A quadrilateral in the magnetic field B = 1

The vertices are (0, 0), (6, 0), (9, 2) and (4, 5). Bound the lowest eigenvalue λ₁ of the continuum (−i∇ − A)², with curl A = B and hard walls.

Bounds, including that on |A|, are rounded outwards (lower ones down, upper ones up). Percentages come from the printed bounds.

The flux is 1×24.5/2π = 3.90 quanta. Take A = B(0.1x − 0.6y + 0.8, 0.4x − 0.1y − 1.6).

corner | A/B | squared
(0, 0) | (0.8, −1.6) | 3.2
(6, 0) | (1.4, 0.8) | 2.6
(9, 2) | (0.5, 1.8) | 3.49
(4, 5) | (−1.8, −0.5) | 3.49

So |A| ≤ 1.87B, and by the triangle inequality no √λₙ moves faster than 1.87 per unit of B. If the bound so carried for level n exceeds Ritz value n − 1, Lehmann–Goerisch restores tight lower bounds below n. Each step thus spends at least one level. At B = 0, where Lehmann–Goerisch starts the chain from Liu's bound on a higher level, 0.91383 ≤ λ₁ ≤ 0.91385. Each row carries one bound to the next field, checks it against the Ritz value below it, and encloses λ₁ there.

at the old B | new B | carried bound | Ritz | λ₁
λ₃₁ ≥ 19.36 | 0.01 | (√19.36 − 0.0187)² ≥ 19.19 | λ₃₀ ≤ 18.75 | 0.9138 to 0.9139
λ₂₈ ≥ 17.55 | 0.02 | (√17.55 − 0.0187)² ≥ 17.39 | λ₂₇ ≤ 17.04 | 0.9139 to 0.9140
λ₂₅ ≥ 15.88 | 0.03 | (√15.88 − 0.0187)² ≥ 15.73 | λ₂₄ ≤ 15.15 | 0.9141 to 0.9142
λ₂₂ ≥ 14.47 | 0.06 | (√14.47 − 0.0561)² ≥ 14.04 | λ₂₁ ≤ 13.68 | 0.9150 to 0.9151
λ₂₁ ≥ 13.54 | 0.07 | (√13.54 − 0.0187)² ≥ 13.40 | λ₂₀ ≤ 13.18 | 0.9155 to 0.9156
λ₂₀ ≥ 13.03 | 0.11 | (√13.03 − 0.0748)² ≥ 12.49 | λ₁₉ ≤ 12.23 | 0.9180 to 0.9181
λ₁₉ ≥ 12.10 | 0.12 | (√12.10 − 0.0187)² ≥ 11.97 | λ₁₈ ≤ 11.68 | 0.9187 to 0.9189
λ₁₇ ≥ 11.46 | 0.16 | (√11.46 − 0.0748)² ≥ 10.95 | λ₁₆ ≤ 10.74 | 0.9226 to 0.9227
λ₁₆ ≥ 10.67 | 0.18 | (√10.67 − 0.0374)² ≥ 10.42 | λ₁₅ ≤ 10.31 | 0.9249 to 0.9250
λ₁₅ ≥ 10.22 | 0.24 | (√10.22 − 0.1122)² ≥ 9.515 | λ₁₄ ≤ 9.384 | 0.9336 to 0.9337
λ₁₄ ≥ 9.334 | 0.27 | (√9.334 − 0.0561)² ≥ 8.994 | λ₁₃ ≤ 8.894 | 0.9388 to 0.9389
λ₁₃ ≥ 8.855 | 0.31 | (√8.855 − 0.0748)² ≥ 8.415 | λ₁₂ ≤ 8.290 | 0.9467 to 0.9468
λ₁₂ ≥ 8.263 | 0.35 | (√8.263 − 0.0748)² ≥ 7.838 | λ₁₁ ≤ 7.739 | 0.9557 to 0.9558
λ₁₁ ≥ 7.708 | 0.41 | (√7.708 − 0.1122)² ≥ 7.097 | λ₁₀ ≤ 7.043 | 0.9712 to 0.9713
λ₁₀ ≥ 7.013 | 0.45 | (√7.013 − 0.0748)² ≥ 6.622 | λ₉ ≤ 6.570 | 0.9828 to 0.9829
λ₉ ≥ 6.547 | 0.53 | (√6.547 − 0.1496)² ≥ 5.803 | λ₈ ≤ 5.769 | 1.009 to 1.010
λ₈ ≥ 5.751 | 0.58 | (√5.751 − 0.0935)² ≥ 5.311 | λ₇ ≤ 5.230 | 1.027 to 1.028
λ₇ ≥ 5.222 | 0.65 | (√5.222 − 0.1309)² ≥ 4.640 | λ₆ ≤ 4.615 | 1.056 to 1.057
λ₆ ≥ 4.601 | 0.75 | (√4.601 − 0.187)² ≥ 3.833 | λ₅ ≤ 3.805 | 1.101 to 1.102
λ₅ ≥ 3.797 | 0.8 | (√3.797 − 0.0935)² ≥ 3.441 | λ₄ ≤ 3.371 | 1.126 to 1.127
λ₄ ≥ 3.369 | 0.93 | (√3.369 − 0.2431)² ≥ 2.535 | λ₃ ≤ 2.498 | 1.197 to 1.198
λ₃ ≥ 2.496 | 1 | (√2.496 − 0.1309)² ≥ 2.099 | λ₂ ≤ 1.753 | 1.23985 to 1.23987

After 22 steps with 536 quintic functions (5.3 s), 1.23985 ≤ λ₁ ≤ 1.23987, a width of 0.0061% of the magnetic shift, which is about 1.23987 − 0.91383 = 0.32604. Also 1.752 ≤ λ₂ ≤ 1.753. The Landau bound λ₁ ≥ B reaches 81% of λ₁, and the diamagnetic bound, which is the field-free 0.91383, reaches 74%. Uncertified, the field-free state has the position covariance C ≈ [0.993, 0.038; 0.038, 0.572], so its shift B² det C/tr C ≈ 0.362 in the best linear gauge is 1.11 times the true one.